Stretching zero-point energy of HXeCl

Consider the 2 bonds of HXeCl, leaving out all other motion: 1 is Xe–Cl (2.640 Å, a = 1.23 Å⁻¹); 2 is Xe–H (1.721 Å, a = 1.58 Å⁻¹). With Δrᵢ a bond's extension and aᵢ its Morse parameter, let xᵢ = aᵢΔrᵢ ∈ ℝ, pᵢ = −i∂/∂xᵢ and yᵢ = 1 − exp(−xᵢ). Wilson's kinetic matrix and B3LYP/def2-TZVPP force constants, rounded and without couplings under 0.4%, give symmetric matrices g and f. In cm⁻¹, H = p·gp + y·fy, with

p·gp = 0.923p₁² + 42.1p₂² − 0.5p₁p₂,
y·fy = 18600y₁² + 18300y₂² + 3000y₁y₂.

Bound its lowest eigenvalue E. All claims are about this model, not about experiment.

Bounds, including any figure marked "at least" or "at most", are rounded outwards (lower ones down, upper ones up); within lower bounds, ε and d·η/2 are rounded up, and the bonds' energies down, while the full N is shrunk slightly. The percentages below come from the printed numbers.

Uncoupled, each bond would be a Morse oscillator with energy √(gᵢᵢfᵢᵢ) − gᵢᵢ/4, in all 130.7952 + 867.2164 = 998.0116. Since |2gᵢⱼpᵢpⱼ| ≤ ε(gᵢᵢpᵢ² + gⱼⱼpⱼ²) for ε = |gᵢⱼ|/√(gᵢᵢgⱼⱼ), and likewise for f, paying for the cross terms leaves the shares (0.959, 0.959) of the gᵢᵢ and (0.918, 0.918) of the fᵢᵢ. So E ≥ 122.71 + 813.47 = 936.18, and with one quantum in bond 1 the next level is at least 1180.29.

Completing a square with any vector field F(x) gives p·gp ≥ div F − F·g⁻¹F. Take F = N(y − η) for a matrix N with diagonal d, so that div F = Σdᵢ(1 − yᵢ), and put η = f⁻¹d/2. What remains is a quadratic form, and

E ≥ tr N − d·η/2 whenever f − Nᵀg⁻¹N ⪰ 0.

For N = diag(123.8, 869) that matrix has the pivots 1970, 3.12, and E ≥ 992.8 − 10.36. The choice N = √(gf) makes the matrix vanish. Its trace is half the sum of the harmonic frequencies 261.1, 1754.8, which before their rounding is at least 1007.9264. It has d = (130.29, 877.63) and η = (0.00158, 0.0238), whose unrounded values give d·η/2 ≤ 10.5685. A rounded version that passes the test exactly is N = [130.29, −3.17; 58.04, 877.62], which gives 997.341.

From above, take the product of exp(−bᵢ(1 − mᵢ)xᵢ + bᵢyᵢ), with b = (142, 20.85) and means ⟨y⟩ = m = (0.0016, 0.0239). Its energy is 493.831 (kinetic) + 493.749 (variances) + 10.615 (m·fm). Ritz's method multiplies it by polynomials in y. Each distance below is to the best opposite bound, 997.359592 or 997.359644, relative to the anharmonic correction 10.5685.

method | bound | distance | time
N diagonal | ≥ 982.44 | 141% | 20 ms
N full (4 entries) | ≥ 997.3579 | 0.017% | 1 ms
degree 0 (1 function) | ≤ 998.20 | 8.0% | 10 ms
degree 2 (6 functions) | ≤ 997.377 | 0.16% | 10 ms
degree 4 (15 functions) | ≤ 997.35975 | 0.0015% | 10 ms
degree 6 (28 functions) | ≤ 997.359644 | 0.00049% | 10 ms

Temple's inequality, with the variance 0.009412 at degree 6 and the next level's bound 1180.29, gives E ≥ 997.359592. That beats the full N. So 997.359592 ≤ E ≤ 997.359644 for HXeCl, and the uncoupled value is too high by at least 0.65.

Relative to the diagonal, bonds 1 and 2 are coupled by −0.040 in g and 0.081 in f, and their y's have correlation −0.041 in the Ritz state. Ignoring it costs at most 15 from below (N diagonal) and at most 0.85 from above (a product).

For other masses, recalculate the full N, and the Ritz value at degree 6 with b and m adapted to the new g. A deuteron on bond 2 makes g₂₂ = 21.24 and 748.0577 ≤ E ≤ 748.0597.

Gaps and ratios use the printed bounds unless stated. Intermediate decimals and uncertified values are each rounded from full precision. The final lower bound is from Temple's inequality. The rounded N that is printed proves less.